A sum of squares for the Hubbard model on an infinite stub chain

The operator cᵢσ removes an electron of spin σ, with nᵢσ = c†ᵢσcᵢσ and nᵢ = nᵢ↑ + nᵢ↓. Summing over both spins, over sites 1, 2 and 3 and over the bonds 1–2, 1–3, 3–4, h = −Σ t(c†ᵢσcⱼσ + h.c.) + Σ U nᵢ↑nᵢ↓ + Σ ε nᵢ. The number of particles is free. H is the sum of h over all shifts of the site numbers by multiples of 3. Enclose the ground-state energy per cell, e₀, for
  (a) t = 2 on 1–2 and 1 elsewhere; U = 2; ε = 0
  (b) t = 1; U = 2; ε = 0

Bounds are rounded outwards (lower ones down, upper ones up). Percentages come from the rounded numbers as printed.

(a) The aim is to write the energy as a constant plus squares A†A, whose means cannot be negative. H is unchanged by complex conjugation, ↑ ↔ ↓ and shifts. Average the ground state over the group that these generate, and write ≃ between operators that then have equal means. Then h ≃ −8c†₁↑c₂↑ − 4c†₁↑c₃↑ − 4c†₃↑c₄↑ + 2n₁↑n₁↓ + 2n₂↑n₂↓ + 2n₃↑n₃↓. Take
  A₁ = 4c₃↑ − 8c₄↑ + 7c₅↑ + 4c₆↑ − 2n₄↓c₄↑ − n₅↓c₅↑
    A₁†A₁ = 16n₃↑ + 64n₄↑ + 49n₅↑ + 16n₆↑ + 36n₄↑n₄↓ − 13n₅↑n₅↓ − (32c†₃↑c₄↑ − 28c†₃↑c₅↑ − 16c†₃↑c₆↑ + 56c†₄↑c₅↑ + 32c†₄↑c₆↑ − 28c†₅↑c₆↑ + 8n₄↓c†₃↑c₄↑ + 14n₄↓c†₄↑c₅↑ + 8n₄↓c†₄↑c₆↑ + 4n₅↓c†₃↑c₅↑ − 8n₅↓c†₄↑c₅↑ + 4n₅↓c†₅↑c₆↑ − 2n₄↓n₅↓c†₄↑c₅↑ + h.c.) ≃ 64n₁↑ + 49n₂↑ + 32n₃↑ − 112c†₁↑c₂↑ − 64c†₁↑c₃↑ + 56c†₂↑c₃↑ − 64c†₃↑c₄↑ + 56c†₃↑c₅↑ + 32c†₃↑c₆↑ + 36n₁↑n₁↓ − 13n₂↑n₂↓ − 28n₁↑c†₁↓c₂↓ − 16n₁↑c†₁↓c₃↓ + 16n₂↑c†₁↓c₂↓ − 8n₂↑c†₂↓c₃↓ − 16n₄↑c†₃↓c₄↓ − 8n₅↑c†₃↓c₅↓ + 4n₁↑n₂↑c†₁↓c₂↓
  A₂ = 4c†₃↑ + 7c†₄↑ + 7c†₅↑ + 4c†₆↑ − 2n₄↓c†₄↑ − n₅↓c†₅↑
    A₂†A₂ = 130 − 16n₃↑ − 49n₄↑ − 24n₄↓ − 49n₅↑ − 13n₅↓ − 16n₆↑ + 24n₄↑n₄↓ + 13n₅↑n₅↓ − (28c†₃↑c₄↑ + 28c†₃↑c₅↑ + 16c†₃↑c₆↑ + 49c†₄↑c₅↑ + 28c†₄↑c₆↑ + 28c†₅↑c₆↑ − 8n₄↓c†₃↑c₄↑ − 14n₄↓c†₄↑c₅↑ − 8n₄↓c†₄↑c₆↑ − 4n₅↓c†₃↑c₅↑ − 7n₅↓c†₄↑c₅↑ − 4n₅↓c†₅↑c₆↑ + 2n₄↓n₅↓c†₄↑c₅↑ + h.c.) ≃ 130 − 73n₁↑ − 62n₂↑ − 32n₃↑ − 98c†₁↑c₂↑ − 56c†₁↑c₃↑ − 56c†₂↑c₃↑ − 56c†₃↑c₄↑ − 56c†₃↑c₅↑ − 32c†₃↑c₆↑ + 24n₁↑n₁↓ + 13n₂↑n₂↓ + 28n₁↑c†₁↓c₂↓ + 16n₁↑c†₁↓c₃↓ + 14n₂↑c†₁↓c₂↓ + 8n₂↑c†₂↓c₃↓ + 16n₄↑c†₃↓c₄↓ + 8n₅↑c†₃↓c₅↓ − 4n₁↑n₂↑c†₁↓c₂↓
  A₃ = 3n₂↑ − 3c†₂↑c₁↑ + 5n₂↑n₂↓
    A₃†A₃ = 9n₁↑ + 9n₂↑ − 9n₁↑n₂↑ + 55n₂↑n₂↓ − (9c†₁↑c₂↑ + 15n₂↓c†₁↑c₂↑ + h.c.) ≃ 9n₁↑ + 9n₂↑ − 18c†₁↑c₂↑ − 9n₁↑n₂↑ + 55n₂↑n₂↓ − 30n₂↑c†₁↓c₂↓
Let W = A₁†A₁ + A₂†A₂ + A₃†A₃, and compare it with the energy term by term:
operator | coefficient in W | in 30h
c†₁↑c₂↑ | −112 − 98 − 18 = −228 | −240
c†₁↑c₃↑ | −64 − 56 = −120 | −120
c†₃↑c₄↑ | −64 − 56 = −120 | −120
n₁↑n₁↓ | 36 + 24 = 60 | 60
n₂↑n₂↓ | −13 + 13 + 55 = 55 | 60
n₃↑n₃↓ | 0 | 60
n₃↑ | 32 − 32 = 0 | 0
c†₃↑c₅↑ | 56 − 56 = 0 | 0
c†₃↑c₆↑ | 32 − 32 = 0 | 0
n₄↑c†₃↓c₄↓ | −16 + 16 = 0 | 0
n₅↑c†₃↓c₅↓ | −8 + 8 = 0 | 0
n₁↑ | 64 − 73 + 9 = 0 | 0
n₂↑c†₁↓c₂↓ | 16 + 14 − 30 = 0 | 0
n₂↑ | 49 − 62 + 9 = −4 | 0
c†₂↑c₃↑ | 56 − 56 = 0 | 0
n₁↑c†₁↓c₂↓ | −28 + 28 = 0 | 0
n₁↑c†₁↓c₃↓ | −16 + 16 = 0 | 0
n₂↑c†₂↓c₃↓ | −8 + 8 = 0 | 0
n₁↑n₂↑c†₁↓c₂↓ | 4 − 4 = 0 | 0
n₁↑n₂↑ | −9 | 0
1 | 130 | 0
So 30h ≃ W − 130 + 4n₂↑ − 12c†₁↑c₂↑ + 9n₁↑n₂↑ + 5n₂↑n₂↓ + 60n₃↑n₃↓. As ⟨W⟩ ≥ 0 and products of n's have means in [0, 1] and the other terms in [−½, ½], e₀ ≥ (−130 − 6)/30 = −68/15 ≥ −4.5334.

For an upper bound, take the state (unnormalized; a ket lists its sites' occupations 0, ↑, ↓ or 2, and its own creation operators stand in the order of those sites, ↑ before ↓), repeated every three sites:
  6|200⟩ + 7|↑↓0⟩ + 4|↑0↓⟩ − 7|↓↑0⟩ − 4|↓0↑⟩ + 5|020⟩ + 4|0↑↓⟩ − 4|0↓↑⟩ + |002⟩ on sites 1, 2 and 3, with ⟨c†₁↑c₂↑⟩ = ⟨c†₁↓c₂↓⟩ = 93/224, ⟨c†₁↑c₃↑⟩ = ⟨c†₁↓c₃↓⟩ = 1/4, ⟨n₁↑n₁↓⟩ = 9/56, ⟨n₂↑n₂↓⟩ = 25/224, ⟨n₃↑n₃↓⟩ = 1/224
The blocks are created one after another. Between two of them, hopping has mean 0, and densities are independent. This gives −8·(93/224) − 4·(1/4) = −121/28 from the hopping and 2·(9/56) + 2·(25/224) + 2·(1/224) = 31/56 from the interaction. So ⟨h⟩ = −211/56 ≤ −3.7678.

Hence −4.5334 ≤ e₀ ≤ −3.7678, a gap of 18% of the energy that the trial state gains by hopping (4.321). A ring of 6 sites gives −4.134 (uncertified).

(b) Average as before. Then h ≃ −4c†₁↑c₂↑ − 4c†₁↑c₃↑ − 4c†₃↑c₄↑ + 2n₁↑n₁↓ + 2n₂↑n₂↓ + 2n₃↑n₃↓. Take
  A₁ = 6c₃↑ − 11c₄↑ + 6c₅↑ + 6c₆↑ − 3n₄↓c₄↑ − n₅↓c₅↑
    A₁†A₁ = 36n₃↑ + 121n₄↑ + 36n₅↑ + 36n₆↑ + 75n₄↑n₄↓ − 11n₅↑n₅↓ − (66c†₃↑c₄↑ − 36c†₃↑c₅↑ − 36c†₃↑c₆↑ + 66c†₄↑c₅↑ + 66c†₄↑c₆↑ − 36c†₅↑c₆↑ + 18n₄↓c†₃↑c₄↑ + 18n₄↓c†₄↑c₅↑ + 18n₄↓c†₄↑c₆↑ + 6n₅↓c†₃↑c₅↑ − 11n₅↓c†₄↑c₅↑ + 6n₅↓c†₅↑c₆↑ − 3n₄↓n₅↓c†₄↑c₅↑ + h.c.) ≃ 121n₁↑ + 36n₂↑ + 72n₃↑ − 132c†₁↑c₂↑ − 132c†₁↑c₃↑ + 72c†₂↑c₃↑ − 132c†₃↑c₄↑ + 72c†₃↑c₅↑ + 72c†₃↑c₆↑ + 75n₁↑n₁↓ − 11n₂↑n₂↓ − 36n₁↑c†₁↓c₂↓ − 36n₁↑c†₁↓c₃↓ + 22n₂↑c†₁↓c₂↓ − 12n₂↑c†₂↓c₃↓ − 36n₄↑c†₃↓c₄↓ − 12n₅↑c†₃↓c₅↓ + 6n₁↑n₂↑c†₁↓c₂↓
  A₂ = 6c†₃↑ + 9c†₄↑ + 6c†₅↑ + 6c†₆↑ − 3n₄↓c†₄↑ − n₅↓c†₅↑
    A₂†A₂ = 189 − 36n₃↑ − 81n₄↑ − 45n₄↓ − 36n₅↑ − 11n₅↓ − 36n₆↑ + 45n₄↑n₄↓ + 11n₅↑n₅↓ − (54c†₃↑c₄↑ + 36c†₃↑c₅↑ + 36c†₃↑c₆↑ + 54c†₄↑c₅↑ + 54c†₄↑c₆↑ + 36c†₅↑c₆↑ − 18n₄↓c†₃↑c₄↑ − 18n₄↓c†₄↑c₅↑ − 18n₄↓c†₄↑c₆↑ − 6n₅↓c†₃↑c₅↑ − 9n₅↓c†₄↑c₅↑ − 6n₅↓c†₅↑c₆↑ + 3n₄↓n₅↓c†₄↑c₅↑ + h.c.) ≃ 189 − 126n₁↑ − 47n₂↑ − 72n₃↑ − 108c†₁↑c₂↑ − 108c†₁↑c₃↑ − 72c†₂↑c₃↑ − 108c†₃↑c₄↑ − 72c†₃↑c₅↑ − 72c†₃↑c₆↑ + 45n₁↑n₁↓ + 11n₂↑n₂↓ + 36n₁↑c†₁↓c₂↓ + 36n₁↑c†₁↓c₃↓ + 18n₂↑c†₁↓c₂↓ + 12n₂↑c†₂↓c₃↓ + 36n₄↑c†₃↓c₄↓ + 12n₅↑c†₃↓c₅↓ − 6n₁↑n₂↑c†₁↓c₂↓
  A₃ = c†₂↑c₁↑ − 4n₂↑n₂↓
    A₃†A₃ = n₁↑ − n₁↑n₂↑ + 16n₂↑n₂↓ − (4n₂↓c†₁↑c₂↑ + h.c.) ≃ n₁↑ − n₁↑n₂↑ + 16n₂↑n₂↓ − 8n₂↑c†₁↓c₂↓
Let W = A₁†A₁ + A₂†A₂ + 5A₃†A₃:
operator | in W | in 60h
c†₁↑c₂↑ | −132 − 108 = −240 | −240
c†₁↑c₃↑ | −132 − 108 = −240 | −240
c†₃↑c₄↑ | −132 − 108 = −240 | −240
n₁↑n₁↓ | 75 + 45 = 120 | 120
n₂↑n₂↓ | −11 + 11 + 5·16 = 80 | 120
n₃↑n₃↓ | 0 | 120
n₃↑ | 72 − 72 = 0 | 0
c†₃↑c₅↑ | 72 − 72 = 0 | 0
c†₃↑c₆↑ | 72 − 72 = 0 | 0
n₄↑c†₃↓c₄↓ | −36 + 36 = 0 | 0
n₅↑c†₃↓c₅↓ | −12 + 12 = 0 | 0
n₁↑ | 121 − 126 + 5 = 0 | 0
n₂↑c†₁↓c₂↓ | 22 + 18 + 5·(−8) = 0 | 0
n₂↑ | 36 − 47 = −11 | 0
c†₂↑c₃↑ | 72 − 72 = 0 | 0
n₁↑c†₁↓c₂↓ | −36 + 36 = 0 | 0
n₁↑c†₁↓c₃↓ | −36 + 36 = 0 | 0
n₂↑c†₂↓c₃↓ | −12 + 12 = 0 | 0
n₁↑n₂↑c†₁↓c₂↓ | 6 − 6 = 0 | 0
n₁↑n₂↑ | 5·(−1) = −5 | 0
1 | 189 | 0
So 60h ≃ W − 189 + 11n₂↑ + 5n₁↑n₂↑ + 40n₂↑n₂↓ + 120n₃↑n₃↓. Thus e₀ ≥ −3.15.

For an upper bound, take the state, repeated every three sites:
  2|200⟩ + 2|↑↓0⟩ + 2|↑0↓⟩ − 2|↓↑0⟩ − 2|↓0↑⟩ + |020⟩ + 2|0↑↓⟩ − 2|0↓↑⟩ + |002⟩ on sites 1, 2 and 3, with ⟨c†₁↑c₂↑⟩ = ⟨c†₁↓c₂↓⟩ = ⟨c†₁↑c₃↑⟩ = ⟨c†₁↓c₃↓⟩ = 1/3, ⟨n₁↑n₁↓⟩ = 2/15, ⟨n₂↑n₂↓⟩ = ⟨n₃↑n₃↓⟩ = 1/30
This gives −8·(1/3) = −8/3 from the hopping and 2·(2/15) + 4·(1/30) = 2/5 from the interaction. So ⟨h⟩ = −34/15 ≤ −2.2666.

Hence −3.15 ≤ e₀ ≤ −2.2666, a gap of 33% of the energy that the trial state gains by hopping (2.667). A ring of 6 sites gives −2.657.